Barta bounds for the 1sσ level of MgH¹²⁺ at R = 0.6

An electron in ℝ³ has H = −½Δ − 12/r_A − 1/r_B in atomic units, with A and B fixed 0.6 apart. With ξ = (r_A+r_B)/0.6 and η = (r_B−r_A)/0.6, 1sσ is f(ξ)g(η), where f has no node and g has no node. We enclose its energy E without any integral.

Bounds are rounded outwards (lower ones down, upper ones up). Gaps come from the printed bounds.

The atomic ψ = exp(−12r_A) has Hψ/ψ = −72 − 1/r_B, which has no floor. With both cusps, exp(−12r_A − r_B) has Hψ/ψ = −145/2 − 12cos θ, where AB subtends θ at the electron, so −169/2 ≤ E ≤ −121/2.

For E = −(50/9)p², 2r_Ar_B(H−E) acts on fg as the sum of
X = −(ξ²−1)∂² − 2ξ∂ + p²(ξ²−1) − 7.8ξ and Y = −(1−η²)∂² + 2η∂ + p²(1−η²) − 6.6η.
X's lowest eigenvalue α and Y's lowest β grow with p and cancel at 1sσ, so α + β ≥ 0 at some p proves E ≥ −(50/9)p². By Barta's inequality they lie within the ranges of Xf/f and Yg/g for positive trial functions.

From below, take p = 3.67, t = (ξ−1)/(ξ+1) in [0,1), and f = (ξ+1)^(0.07) e^(−3.67ξ). Then Xf/f has the term (7.34×1.07 − 7.8)ξ ≥ 0.0538, and the rest is −0.5838 − 0.0049t, which runs from −0.5838 at t = 0 to −0.5887 at 1. Adding the ξ term's 0.0538, α ≥ −0.535.
Put g = exp(∫v dη) with v = 3.3 + 0.3η. Then Yg/g = 13.4689 − 6.6η − 13.4689η² − (1−η²)(11.19 + 1.98η + 0.09η²) + 2η(3.3 + 0.3η)
= 2.2789 − 1.98η − 1.7689η² + 1.98η³ + 0.09η⁴,
whose turning and end values are 0.6000 at η = −1, 2.6717 at −0.35, 0.5661 at 0.91 and 0.6000 at 1. So β ≥ 0.566, α + β ≥ 0.031, and E ≥ −(50/9)(3.67)² ≥ −74.9. Here and below, coefficients are shown rounded, but each step and value uses the exact ones.

From above, take p = 3.63, and f = (ξ+1)^(0.07) e^(−3.63ξ). Then Xf/f has the term (7.26×1.07 − 7.8)ξ ≤ −0.0318, and the rest is −0.5782 − 0.0049t, which runs from −0.5782 at t = 0 to −0.5831 at 1. Adding the ξ term's −0.0318, α ≤ −0.610.
Put g = exp(∫v dη) with v = 3.56 + 0.02η. Then Yg/g = 13.1769 − 6.6η − 13.1769η² − (1−η²)(12.6936 + 0.1424η + 0.0004η²) + 2η(3.56 + 0.02η)
= 0.4833 + 0.3776η − 0.4437η² + 0.1424η³ + 0.0004η⁴,
whose turning and end values are −0.4800 at η = −1, 0.5809 at 0.60 and 0.5600 at 1. So β ≤ 0.581, α + β ≤ −0.029, and E ≤ −(50/9)(3.63)² ≤ −73.20.

At p = 3.67, β's floor 0.566 becomes −6.00 without the coefficient 3.3 and 0.00 without the coefficient 0.3. Without (ξ+1)^(0.07), Xf/f would fall like −0.46ξ and give no bound.

Tuning p and the polynomials in the two exponents, of the listed degrees in t and η, gives these bounds on E. It starts from a fit to the finite-difference results below. The slack is how far the floors lie under α and β at the true p.
degrees | lower | upper | gap/(−E) | slack under α, β | time
0, 0 | −279 | −11 | 364% | 0.005, 7 | 2 ms
0, 1 | −84.6 | −73.5 | 15% | 0.005, 0.6 | 20 ms
1, 2 | −74.32 | −73.65 | 0.91% | 2×10⁻⁵, 0.06 | 50 ms
1, 3 | −73.747 | −73.665 | 0.11% | 2×10⁻⁵, 0.008 | 50 ms
2, 4 | −73.679 | −73.666 | 0.018% | <10⁻⁶, 0.001 | 60 ms
3, 6 | −73.66814 | −73.66727 | 0.0012% | <10⁻⁶, 4×10⁻⁵ | 0.1 s
4, 8 | −73.66762 | −73.66751 | 0.00015% | <10⁻⁶, 4×10⁻⁶ | 0.1 s

Finite differences, uncertified, give E ≈ −73.6676 and α = −β ≈ −0.5884. At degree 2, the best Yg/g touches its floor at −1.00 (weight 0.06) and 0.88 (weight 0.94), the weights being the Lagrange multipliers of the search for the highest floor. As a distribution these have ⟨η⟩ = 0.77 and ⟨η²⟩ = 0.79, against the true 0.86 and 0.76.